Ground state of 7 logarithmic charges on the half-line x > 0 beside 1 fixed charge

7 classical unit charges move on the half-line x > 0, with the pair energy −ln|x − x′|. Each also has the energy U(x) = (1/2)x − (1/2) ln|x|, from a uniform field and a charge 1/2 fixed at 0. Find the lowest energy E₀, and how close small clusters come to it from below.

Bounds are rounded outwards (lower ones down, upper ones up). Gaps come from the printed bounds.

With the order fixed, every term is convex, so the energy lies above its tangent plane and a stationary point is that sector's minimum. Following Stieltjes, let y = Π(x − x_i). The force on x_i from the other mobile charges is y″/(2y′), and must equal U′ = 1/2 − (1/2)/x. So xy″ + (−x + 1)y′ vanishes at all 7 zeros of y, and is a multiple of y. The leading power fixes the factor as −7.

The operator acts as x ↦ −x + 1, x² ↦ −2x² + 4x, x³ ↦ −3x³ + 9x², x⁴ ↦ −4x⁴ + 16x³, x⁵ ↦ −5x⁵ + 25x⁴, x⁶ ↦ −6x⁶ + 36x⁵, x⁷ ↦ −7x⁷ + 49x⁶. Matching powers from the top, each coefficient is the one before times −49, −18, −25/3, −4, −9/5, −2/3, −1/7, so y is proportional to the Laguerre polynomial x⁷ − 49x⁶ + 882x⁵ − 7350x⁴ + 29400x³ − 52920x² + 35280x − 5040, with zeros at 0.193, 1.027, 2.568, 4.9, 8.182, 12.734, 19.396.

The energy needs only symmetric functions. The discriminant Π(x_i − x_j)² is 2²⁸·3¹⁶·5⁹·7¹³, while |y(0)| = 2⁴·3²·5·7 and Σx = 49. So
E₀ = 24.5 − 16 ln 2 − 9 ln 3 − 5 ln 5 − 7 ln 7,
which lies between −18.146427 and −18.146426.

Cluster bounds, for comparison. Averaging over all subsets of m charges, E is 42/(m(m − 1)) times the mean energy of a subset in the weaker field tU, with t = (m − 1)/6. The same equation gives a subset's minimum. The last column is the gap per pair, relative to the unit coupling.
m | t | polynomial | best positions | minimum | factor | lower bound | gap
2 | 1/6 | x² − 14x + 7 | 0.519, 13.481 | −1.55747 | 21 | −32.707 | 69%
3 | 1/3 | x³ − 21x² + 84x − 28 | 0.366, 4.84, 15.794 | −3.68341 | 7 | −25.784 | 36%
4 | 1/2 | x⁴ − 28x³ + 210x² − 420x + 105 | 0.291, 2.678, 7.854, 17.177 | −6.43420 | 7/2 | −22.520 | 21%
5 | 2/3 | x⁵ − 35x⁴ + 385x³ − 1540x² + 1925x − 385 | 0.245, 1.78, 4.885, 9.96, 18.131 | −9.77570 | 21/10 | −20.529 | 11%
6 | 5/6 | … | 0.215, 1.309, 3.415, 6.699, 11.521, 18.84 | −13.68504 | 7/5 | −19.160 | 4.8%